Temple and Schur bounds for Ni₃Gd as a square

Sites 1, 3, 4 are Ni²⁺ (s = 1); site 2 is Gd³⁺ (s = 7/2). H = Σ J Sᵢ·Sⱼ over 4 bonds (model values, cm⁻¹):
J = 16 on 1–4
J = 12 on 3–4
J = −1 on 1–2, 2–3
Bound E(S), the lowest energy of total spin S, and find the ground state's spin.

Bounds are rounded outwards (lower ones down, upper ones up), and the squared elements w and the terms of Schur's sum are rounded up. Errors and differences come from the printed numbers.

With S(…) summing spins, H is H₀ = 12 S(1,3)·S₄ − S(1,3,4)·S₂ plus V = 4 S₁·S₄ + S₂·S₄. If S(1,3) and S(1,3,4) have spins a and b, H₀ has Kambe's levels ε = −6 a(a+1) + 6.5 b(b+1) − 0.5 S(S+1) − 4.125. Piece by piece,
  S₄·S(1,2) ≥ −1×(9/2 + 1) = −5.5
  3 S₁·S₄ ≥ −3×1×(1 + 1) = −6
Pairs in several pieces get their full J: 3 + 1 = 4 on 1–4. So V ≥ −5.5 − 6 = −11.5.

By Weyl, a sector's nth level is at least its nth ε − 11.5; ρ is this bound for n = 2. Its first Kambe state has ⟨H⟩ = η ≥ E, where each bond of V adds J × projection factors × the dot product of the groups it joins. V's squared elements w to other states follow from 6j symbols, and only nonzero ones are listed. Temple gives E ≥ η − Σw/(ρ − η) if η < ρ. The Schur complement gives E ≥ L if L < ρ and Σ w/(ε − 11.5 − L) ≤ η − L.

S = 9/2, 6 multiplets: (a, b) = (2, 1) at ε = −39.5, (1, 1) at −15.5, (2, 2) at −13.5, (0, 1) at −3.5, …
  η = −39.5 + 4×(1/2)×(−3) + 1×(−1/2)×(7/2) = −47.25, and ρ = −27.
  To (1, 1) at −15.5: w = 4²×5/12 < 6.667
  To (2, 2) at −13.5: w = 693/80 = 8.6625
  Temple: E ≥ −47.25 − 15.3295/20.25 ≥ −48.008.
  Schur: L = −47.946 works, as 6.667/20.946 + 8.6625/22.946 ≤ 0.3183 + 0.3776 = 0.6959 ≤ 0.696.

S = 7/2, 7 multiplets: (a, b) = (2, 1) at ε = −35, (1, 0) at −24, (1, 1) at −11, (2, 2) at −9, …
  η = −35 + 4×(1/2)×(−3) + 1×(−1/2)×(−1) = −40.5, and ρ = −35.5.
  To (1, 1) at −11: w = 4²×5/12 < 6.667
  To (2, 2) at −9: w = 9
  Temple: E ≥ −40.5 − 15.667/5 ≥ −43.634.
  Schur: L = −41.288 works, as 6.667/18.788 + 9/20.788 ≤ 0.3549 + 0.433 = 0.7879 ≤ 0.788.

S = 5/2, 6 multiplets: (a, b) = (2, 1) at ε = −31.5, (1, 1) at −7.5, (2, 2) at −5.5, (0, 1) at 4.5, …
  η = −31.5 + 4×(1/2)×(−3) + 1×(−1/2)×(−9/2) = −35.25, and ρ = −19.
  To (1, 1) at −7.5: w = 4²×5/12 < 6.667
  To (2, 2) at −5.5: w = 81/16 = 5.0625
  Temple: E ≥ −35.25 − 11.7295/16.25 ≥ −35.972.
  Schur: L = −35.912 works, as 6.667/16.912 + 5.0625/18.912 ≤ 0.3943 + 0.2677 = 0.662 ≤ 0.662.

Diagonalization certifies −47.73281 ≤ E(9/2) ≤ −47.73280. Errors from that upper end, relative to η − E ≈ −47.25 + 47.7328 = 0.4828, with Schur and Ritz keeping the lowest Kambe states exactly:
  Weyl: ≥ −51 (677%)
  Temple: ≥ −48.008 (57%)
  1 state: ≥ −47.946 (44%), ≤ −47.25 (100%)
  2 states: ≥ −47.842 (23%), ≤ −47.460 (57%)
  3 states: ≥ −47.7356 (0.58%), ≤ −47.7252 (1.6%)
  5 states: ≥ −47.73298 (0.037%), ≤ −47.73211 (0.14%)
Second-order perturbation theory, −47.25 − 6.667/24 − 8.6625/26 ≈ −47.861, is too low by 27% of η − E.

For other spins Weyl gives E(11/2) ≥ −30.5 from (2, 2), E(3/2) ≥ −14.5 from (2, 2), E(13/2) ≥ 2 from (2, 3), and no less for the rest. So S = 9/2 is lowest, by between −41.288 + 47.7328 = 6.4448 and −40.5 + 47.73281 = 7.23281 cm⁻¹.